Anisotropic chiral Rabi model with a Kerr term: which of two sectors lies lower

A doublet (σz = ±1, σ₊ = σ₋† = |↑⟩⟨↓|) couples to untruncated oscillators a and b. In units of a's quantum,
H = a†a + b†b + 2.5σz + 0.02a†²a² + (aσ₊ + a†σ₋) + 0.6(b†σ₊ + bσ₋).
E₁ is the lowest energy among the states that H connects to |0,0,↓⟩ (no quanta in a, none in b), and E₂ the same for |0,0,↑⟩. Enclose E₂ − E₁.

Bounds are rounded outwards (lower ones down, upper ones up), and pivots are rounded down. Gaps come from the printed numbers.

First sector. aσ₊ annihilates |0,0,↓⟩, and b†σ₊ and a†σ₋ alternately generate |0,0,↓⟩, |0,1,↑⟩, |1,1,↓⟩, |1,2,↑⟩, |2,2,↓⟩, …. In this chain d(n) = ⟨n|H|n⟩ and β(n) = ⟨n−1|H|n⟩², counting sites from 0.
|j,j,↓⟩: d(2j) = j + j − 2.5 + 0.02j(j−1) = 0.02j² + 1.98j − 2.5, β(2j) = j.
|j,j+1,↑⟩: d(2j+1) = j + (j+1) + 2.5 + 0.02j(j−1) = 0.02j² + 1.98j + 3.5, β(2j+1) = 0.36(j+1).
Thus d = −2.5, 3.5, −0.5, 5.5, 1.54, 7.54, 3.62, 9.62, … and β = 0, 0.36, 1, 0.72, 2, 1.08, 3, 1.44, ….

Second sector. bσ₋ annihilates |0,0,↑⟩, and a†σ₋ and b†σ₊ alternately generate |0,0,↑⟩, |1,0,↓⟩, |1,1,↑⟩, |2,1,↓⟩, |2,2,↑⟩, ….
|j,j,↑⟩: d(2j) = j + j + 2.5 + 0.02j(j−1) = 0.02j² + 1.98j + 2.5, β(2j) = 0.36j.
|j+1,j,↓⟩: d(2j+1) = (j+1) + j − 2.5 + 0.02j(j+1) = 0.02j² + 2.02j − 1.5, β(2j+1) = j+1.
Thus d = 2.5, −1.5, 4.5, 0.54, 6.54, 2.62, 8.62, 4.74, … and β = 0, 1, 0.36, 2, 0.72, 3, 1.08, 4, ….

In the first sector, ψ = (20, −2, 1) has Σψ² = 405 and Σdψ² = −1000 + 14 − 0.5 = −986.5, and the links subtract 2(40√0.36 + 2√1) ≥ 52, so ⟨H⟩ ≤ (−986.5 − 52)/405 ≤ −2.564. For any weight q > 0, a link can lower the energy by at most qψ(n)² + (β/q)ψ(n−1)², by a completed square. So H ≥ diag R, with R(n) = d(n) − q(n) − β(n+1)/q(n+1) and q(0) = 0. In the second sector, q(2j) = 2j and q(2j+1) = j+1 give
R(2j) = 0.02j² + 1.98j + 2.5 − 2j − 1 = 0.02j² − 0.02j + 1.5,
R(2j+1) = 0.02j² + 2.02j − 1.5 − (j+1) − 0.18 = 0.02j² + 1.02j − 2.68.
Beyond site 3, R(n) ≥ R(5) = −0.56 ≥ x = −1.8, so there the pivots of H − x, eliminated inwards by p(n) = d(n) − x − β(n+1)/p(n+1), are at least q(n). From q(4) = 4, rounding down:
p(3): 2.34 − 0.72/4 → 2.16
p(2): 6.3 − 2/2.16 → 5.374
p(1): 0.3 − 0.36/5.374 → 0.233
p(0): 4.3 − 1/0.233 → 0.008
All are positive, so E₂ ≥ −1.8 > −2.564 ≥ E₁.

Conversely, for E₂, ψ = (12, −50, 6, −3) has Σψ² = 2689 and Σdψ² = 360 − 3750 + 162 + 4.86 = −3223.14, and the links subtract 2(600√1 + 300√0.36 + 18√2) ≥ 1610.9, so ⟨H⟩ ≤ (−3223.14 − 1610.9)/2689 ≤ −1.797. For E₁, q(2j) = 1.6j and q(2j+1) = 1.6(j+1) give
R(2j) = 0.02j² + 1.98j − 2.5 − 1.6j − 0.225 = 0.02j² + 0.38j − 2.725,
R(2j+1) = 0.02j² + 1.98j + 3.5 − 1.6(j+1) − 0.625 = 0.02j² + 0.38j + 1.275.
Beyond site 3, R(n) ≥ R(4) = −1.885 ≥ x = −2.566, and from q(4) = 3.2:
p(3): 8.066 − 2/3.2 → 7.441
p(2): 2.066 − 0.72/7.441 → 1.969
p(1): 6.066 − 1/1.969 → 5.558
p(0): 0.066 − 0.36/5.558 → 0.001
Hence 0.764 ≤ E₂ − E₁ ≤ −1.797 + 2.566 = 0.769.

With more digits, and the two gaps' sum relative to the splitting of about 0.766:
last site kept | E₁ | E₂ | both gaps/splitting | decided | time
1 | [−2.5662, −2.5594] | [−1.91, −1.73] | 0.24 | yes | 9 ms
2 | [−2.56520, −2.56451] | [−1.801, −1.790] | 0.015 | yes | 8 ms
3 | [−2.564788, −2.564764] | [−1.79958, −1.79875] | 0.0011 | yes | 7 ms
4 | [−2.5647830, −2.5647819] | [−1.799186, −1.799131] | 7.3e-5 | yes | 7 ms
So 0.765595 ≤ E₂ − E₁ ≤ 0.765652 from the last row, against 1 without the coupling. The last row's upper states have ⟨a†a⟩ ≈ 0.00301, ⟨b†b⟩ ≈ 0.0145 and ⟨σz⟩ ≈ −0.977, against ⟨a†a⟩ ≈ 0.954, ⟨b†b⟩ ≈ 0.0161 and ⟨σz⟩ ≈ −0.876 (uncertified).

With the couplings scaled by λ:
λ | E₂ − E₁
0.25 | [0.984, 0.985]
0.5 | [0.938, 0.939]
0.75 | [0.864, 0.865]
1 | [0.765, 0.766]
1.25 | [0.646, 0.647]
1.5 | [0.510, 0.511]
2 | [0.217, 0.218]